An electron in a disc with a harmonic potential: local-energy bounds

In effective atomic units, H = −½∇² + 0.005r² acts in the 2D continuum region r < 4, with ψ = 0 at r = 4. States go as e^(imφ). Bound E, the second level with m = 1, from both sides. Levels are counted within that sector.

Bounds, including intermediate ones, are rounded outwards (lower ones down, upper ones up). Gaps and shortfalls come from the printed numbers.

Since 0.005r² ≥ 0, and the second level without it is at least 1.538, E ≥ 1.538.

Put r = 4x and write the radial function as r f(x). On 0 < x < 1,
  Hf = [−25x f″ − 75f′ + 64x³ f]/(800x).
The boundary condition is f(1) = 0. Any such f with one simple node and a bounded local energy e = Hf/f is the second eigenfunction of H − e, with eigenvalue 0, so E lies between the extremes of e. The node is put at x = 6/11. For e to stay finite, f needs f′(0) = 0, f″(1) = −3f′(1) and f″(6/11) = −(11/2)f′(6/11).

The simplest choice is f = 11124 − 115065x² + 199580x³ − 115835x⁴ + 20196x⁵ = (1 − x)(6 − 11x)(1854 + 5253x − 7693x² + 1836x³). Then e = (958875 − 401625x + 29664x² + 84048x³ − 123088x⁴ + 29376x⁵)/(370800 + 1050600x − 1538600x² + 367200x³), which is least near x = 0.53 and greatest at x = 0, so 1.37 ≤ E ≤ 2.59.

Degree 6 allows:
  f = (1 − x)(6 − 11x)(72 + 204x + 74x² − 663x³ + 363x⁴) = 432 − 2232x² − 2992x³ + 14263x⁴ − 13464x⁵ + 3993x⁶,
  f′ = −4464x − 8976x² + 57052x³ − 67320x⁴ + 23958x⁵,
  f″ = −4464 − 17952x + 171156x² − 269280x³ + 119790x⁴,
  800x·Hf = 446400x + 1122000x² − 8530152x³ + 11781000x⁴ − 4934448x⁵ − 191488x⁶ + 912832x⁷ − 861696x⁸ + 255552x⁹,
  e = (9300 + 49725x − 53874x² + 1632x³ + 592x⁴ − 5304x⁵ + 2904x⁶)/(7200 + 20400x + 7400x² − 66300x³ + 36300x⁴).
Expand both polynomials in x^j(1 − x)^(6 − j):
j | numerator | denominator | ratio
0 | 9300 | 7200 | 1.292
1 | 105525 | 63600 | 1.659
2 | 334251 | 217400 | 1.537
3 | 469386 | 311300 | 1.508
4 | 318994 | 193800 | 1.646
5 | 89705 | 48500 | 1.850
6 | 4975 | 5000 | 0.995
The denominators are positive, so f has no other zero and e is a weighted mean of the ratios. Rows 6 and 5 prove 0.995 ≤ E ≤ 1.850. Subdivision sharpens that to 0.995 ≤ E ≤ 1.615, with e least at x = 1.

Degree 8 allows:
  f = (1 − x)(6 − 11x)(72 + 204x − 52x² − 348x³ + 34x⁴ + 217x⁵ − 77x⁶) = 432 − 2988x² + 1040x³ + 5548x⁴ − 3104x⁵ − 3777x⁶ + 3696x⁷ − 847x⁸,
  f′ = −5976x + 3120x² + 22192x³ − 15520x⁴ − 22662x⁵ + 25872x⁶ − 6776x⁷,
  f″ = −5976 + 6240x + 66576x² − 62080x³ − 113310x⁴ + 155232x⁵ − 47432x⁶,
  800x·Hf = 597600x − 390000x² − 3301152x³ + 2716000x⁴ + 4341168x⁵ − 5754640x⁶ + 2049072x⁷ − 198656x⁸ − 241728x⁹ + 236544x¹⁰ − 54208x¹¹,
  e = (6225 + 13575x − 7337x² − 17384x³ + 9417x⁴ − 1392x⁵ + 136x⁶ + 868x⁷ − 308x⁸)/(3600 + 10200x − 2600x² − 17400x³ + 1700x⁴ + 10850x⁵ − 3850x⁶).
Expand both polynomials in x^j(1 − x)^(8 − j):
j | numerator | denominator | ratio
0 | 6225 | 3600 | 1.729
1 | 63375 | 39000 | 1.625
2 | 261988 | 169600 | 1.545
3 | 572269 | 382800 | 1.495
4 | 723317 | 484700 | 1.492
5 | 539421 | 350250 | 1.540
6 | 227942 | 140900 | 1.618
7 | 48515 | 29250 | 1.659
8 | 3800 | 2500 | 1.520
Rows 4 and 0, rounded outwards, prove 1.492 ≤ E ≤ 1.730.

The next level in the sector is Δ ≈ 1.70 higher. Polynomials that share a numerical solution's node, near x = 0.5429, are fitted to flatten e about its energy. Checked exactly, they give:
degree | lower | upper | gap/Δ | seconds
7 | 1.525 | 1.608 | 0.049 | 0.01
9 | 1.5622 | 1.5668 | 0.0027 | 0.02
11 | 1.56472 | 1.56485 | 7.6e-5 | 0.03
13 | 1.5647889 | 1.5647916 | 1.6e-6 | 0.04
16 | 1.5647902673 | 1.5647902718 | 2.6e-9 | 0.07

At E ≈ 1.565 the eigenfunction's series begins 1 − 6.26x² + 13.2x⁴, and f/432 begins 1 − 6.92x² + 2.41x³ + 12.8x⁴ − 7.19x⁵. The printed f of degree 8 has ⟨r⟩ ≈ 2.071, against 2.084 for the eigenfunction (both uncertified). Its bounds are 0.14 Δ apart, while its mean energy is only 2.1e-5 Δ below E (from unrounded values). With the node held at 6/11, the fit of degree 16 gives only 1.544 ≤ E ≤ 1.589, a gap of 0.026 Δ. The comparison bound falls short of the best upper bound by 0.016 Δ (potential's minimum).

Local-energy bounds on the same level with ∂ψ/∂r = −σψ at r = 4:
σ | lower | upper
0 | 0.9171 | 0.9172
0.2 | 0.9698 | 0.9699
2 | 1.2772 | 1.2773
∞ (ψ = 0) | 1.5647 | 1.5648